Sums of squares for the Kitaev chain in a field

Each cell n ∈ ℤ has two spins ½, with Pauli matrices (Xₙ, Yₙ, Zₙ) and (X′ₙ, Y′ₙ, Z′ₙ), and

H = Σₙ [−XₙX′ₙ − 0.5 Y′ₙYₙ₊₁ − 0.75 (Zₙ + Z′ₙ)].

Bound the ground-state energy per cell, e, by writing H as a constant plus squares.

Bounds are rounded outwards (lower ones down, upper ones up), but values after ≈ are rounded to the nearest. Gaps come from the printed numbers.

Term by term, e ≥ −3. Anticommuting terms do better: (−X₁X′₁ − 0.5Y′₁Y₂ − 0.75Z′₁)² = 1.8125, which leaves −0.75Z₁, so e ≥ −0.75 − √1.8125 ≥ −2.097.

A square A†A has a nonnegative mean, and a Pauli string's lies in [−1, 1]. Write ≃ for equality once summed over translates.
A = 4 − 7X₁X′₁ − 6iY₁X′₁ has A†A = 101 − 84Z₁ − 56X₁X′₁.
B = 4 − 3Z′₁ − 2X₁X′₁ − 2Y′₁Y₂ has B†B = 33 − 24Z′₁ − 16X₁X′₁ − 16Y′₁Y₂.
The summand of H is then ≃ (1/112) A†A + (1/32) B†B − 433/224, so e ≥ −433/224 ≈ −1.9330.

A better choice:
C = 11 − 9Z₂ − 3Y′₁Y₂ − 6X₂X′₂ has C†C = 247 − 198Z₂ − 66Y′₁Y₂ − 132X₂X′₂ ≃ 247 − 198Z₁ − 132X₁X′₁ − 66Y′₁Y₂.
D = 11 − 9Z′₁ − 6X₁X′₁ − 3Y′₁Y₂ has D†D = 247 − 198Z′₁ − 132X₁X′₁ − 66Y′₁Y₂.
The summand of H is then ≃ (1/264) C†C + (1/264) D†D − 247/132, so e ≥ −247/132 ≈ −1.8712.

Matrix-product states of bond dimension χ give e ≤ −1.86065 (χ = 2), −1.861093 (χ = 4) and −1.861094 (χ = 8 to 32). From its unrounded means, the best has ⟨C†C⟩ = 1.34 and ⟨D†D⟩ = 1.34. With their weights these contribute 0.0051 + 0.0051 = 0.0102, which up to rounding is its excess over −247/132. The best product state found has −1.562500, which puts the correlation energy at about 0.298594. Gaps to −1.861094 below are fractions of that.

A semidefinite program finds the best squares built from all strings, of limited length, in a window of sites (ordered 1, 1′, 2, …), with leftover terms of H bounded by their size:

most factors | most sites spanned | window | strings | e ≥ | gap | time
1 | 1 | 4 | 13 | −1.901 | 13% | 0.02 s
1 | 1 | 12 | 37 | −1.886 | 8.3% | 0.03 s
2 | 2 | 4 | 40 | −1.8709 | 3.3% | 0.03 s
2 | 2 | 10 | 112 | −1.86121 | 0.039% | 0.2 s
2 | 3 | 6 | 100 | −1.86181 | 0.24% | 0.1 s
3 | 3 | 4 | 112 | −1.8709 | 3.3% | 0.09 s
3 | 3 | 6 | 208 | −1.86181 | 0.24% | 1 s
2 | 3 | 10 | 184 | −1.861112 | 0.0060% | 1 s
3 | 4 | 6 | 397 | −1.86181 | 0.24% | 4 s

So −1.861112 ≤ e ≤ −1.861094. The lower bound comes from the row (2, 3, 10), by a separate certificate that is not printed. The row (2, 2, 10) falls from −1.86121 to −1.8648 when the squares may not use Y′ₙ anywhere, −1.8648 without Yₙ, −1.86261 without Xₙ, −1.86261 without X′ₙ, −1.86149 without XₙZ′ₙ, −1.86149 without ZₙX′ₙ, −1.86129 without YₙZ′ₙ and −1.86129 without ZₙY′ₙ. Other strings, which it uses no more than these, were not tested.

uncertified mean | best row's optimum | trial state
XₙX′ₙ | 0.523 | 0.523
Y′ₙYₙ₊₁ | 0.232 | 0.232
Zₙ | 0.815 | 0.815
Z′ₙ | 0.815 | 0.815